Certifying the spin gap of the dianion of fulvalene in the Pariser–Parr–Pople model

The neutral parent is C₁₀H₈, with the SMILES C1=CC(=C2C=CC=C2)C=C1. Its 10 carbons, numbered in that order, have one π orbital each, and the 11 bonds are 1–2–…–8, 9–10, 1–10, 3–9 and 4–8. The Hamiltonian is H = −Σ tᵢⱼhᵢⱼ + U Σ nᵢ↑nᵢ↓ + Σ Vᵢⱼ(nᵢ − 1)(nⱼ − 1), where hᵢⱼ = Σσ (c†ᵢσ cⱼσ + h.c.) hops along a bond. The hopping tᵢⱼ is 2.6 eV on 1–2, 3–4, 5–6, 7–8 and 9–10, and 2.2 eV on the other bonds, with U = 11.13 eV. The geometry is idealized as flat, with bonds of 1.4 Å, regular rings and radial bonds from the rings; 2–3–4–5 is trans. The last sum has each pair of atoms once. At r Å apart, Vᵢⱼ is the Mataga–Nishimoto form U/(1 + Ur/14.4) rounded to 0.01 eV, which at the shortest distances gives 5.35 eV at 1.40 Å, 4.05 eV at 2.265 Å and 3.80 eV at 2.495 Å.

For 12 π electrons in this finite lattice model, E(S) is the lowest energy with total spin S. Which spin lies lowest, and by how much?

Bounds are rounded outwards (lower ones down, upper ones up). Gaps and percentages come from the rounded numbers.

The Hückel levels are −5.459, −4.422, −2.359, −1.723 (twice), −0.169, 3.018, 3.923 (twice) and 4.990 eV, so 12 free electrons close a shell below a gap of 3.187 eV. Atom by atom, the frontier orbitals are (0.32, −0.25, −0.40, 0.40, 0.25, −0.32, −0.32, 0.25, −0.25, 0.32) at −0.169 eV and (0.20, −0.40, 0.31, 0.31, −0.40, 0.20, 0.20, −0.40, −0.40, 0.20) at 3.018 eV. The table has the first four of the five possible spins.

S | multiplets | free electrons | E(S) ≤ (Lanczos vector)
0 | 13,860 | −31.71 | 0.697
1 | 20,790 | −28.52 | 3.492
2 | 8,250 | −22.88 | 7.003
3 | 1,155 | −17.23 | 10.719

The trial states suggest Δ = E(1) − E(0) ≈ 2.795 eV, but a positive lower bound on Δ needs a lower bound on E(1) above 0.697 eV. We minimize ⟨H⟩ over moments for which ⟨A†B⟩ is a positive semidefinite matrix, and verify the dual solution in interval arithmetic. The sector enters as ⟨A†Z⟩ = 0 for Z = Σnᵢ − 12 and the total Sᶻ − S and S⁺, which annihilate a multiplet's top state. Moments are averaged over the four permutations of the atoms that preserve H. Rung 0 draws A and B from 1, cᵢσ, nᵢ, nᵢ↑nᵢ↓, cᵢ↑cᵢ↓ and the spins Sᵢ, and each later rung adds a family, all together with adjoints, spin-rotated images and i ↔ j.

rung | added | moments | seconds | E(0) ≥ | E(1) ≥ | Δ ≥ | Δ ≤
0 | – | 104 and 183 | 0.4 | −7.940 | −4.659 | −5.356 | 11.432
1 | nᵢ↓cᵢ↑ on the 10 atoms | 142 and 259 | 0.4 | −2.216 | −0.370 | −1.067 | 5.708
2 | c†c and cc on all 45 pairs (the D, Q and G conditions) | 864 and 2179 | 62 | 0.388 | 3.043 | 2.346 | 3.104
3 | Sᶻᵢcⱼ↑ + S⁻ᵢcⱼ↓ on the 11 bonds | 966 and 2383 | 68 | 0.398 | 3.053 | 2.356 | 3.094
4 | nᵢcⱼ↑ on the 11 bonds | 1157 and 2772 | 69 | 0.436 | 3.105 | 2.408 | 3.056
5 | c†ⱼ↓cᵢ↑cᵢ↓ on the 11 bonds | 1430 and 3318 | 79 | 0.505 | 3.171 | 2.474 | 2.987
6 | Sᶻᵢcₖ↑ + S⁻ᵢcₖ↓ on the 14 pairs i, k two bonds apart | 1860 and 4244 | 114 | 0.548 | 3.231 | 2.534 | 2.944

Rung 2 is the first to prove Δ > 0, and the last bracket is 15% as wide as the expected gap. For the other spins, rung 1 without the condition on S⁺ gives E(S) ≥ 3.299 eV for all S ≥ 2. So the ground state is a singlet, and these bounds put every other spin at least 2.534 eV higher. The differences of each rung's two lower bounds, 1.846, 2.655, 2.655, 2.669, 2.666 and 2.683 eV from rung 1 on, are only estimates. At rung 2, a rotation-invariant mixture with only ⟨S²⟩ ≥ 2 has 864 moments and gives E(1) ≥ 1.265 eV, a loss of 1.778 eV. Keeping Sᶻ = 1 but dropping the condition on S⁺ gives 3.042 eV, a loss of 0.001 eV.

Some uncertified moments at rung 6, beside the symmetry-averaged trial states', are:

moment | S = 0, optimum | S = 0, trial | S = 1, optimum | S = 1, trial
⟨Sᶻ₁⟩ | 0.000 | 0.000 | 0.051 | 0.038
⟨Sᶻ₂⟩ | 0.000 | 0.000 | 0.137 | 0.148
⟨Sᶻ₃⟩ | 0.000 | 0.000 | 0.124 | 0.129
⟨h₁₂⟩ | 1.258 | 1.268 | 1.227 | 1.279
⟨h₁,₁₀⟩ | 1.110 | 1.117 | 0.997 | 1.016
⟨h₂₃⟩ | 1.123 | 1.138 | 0.681 | 0.628
⟨h₃₄⟩ | 0.731 | 0.696 | 1.181 | 1.247
electrons per orbital at −1.723 | 1.937 | 1.946 | 1.890 | 1.928
electrons per orbital at −0.169 | 1.908 | 1.930 | 1.156 | 1.095
electrons per orbital at 3.018 | 0.115 | 0.098 | 0.884 | 0.955
electrons per orbital at 3.923 | 0.081 | 0.072 | 0.135 | 0.087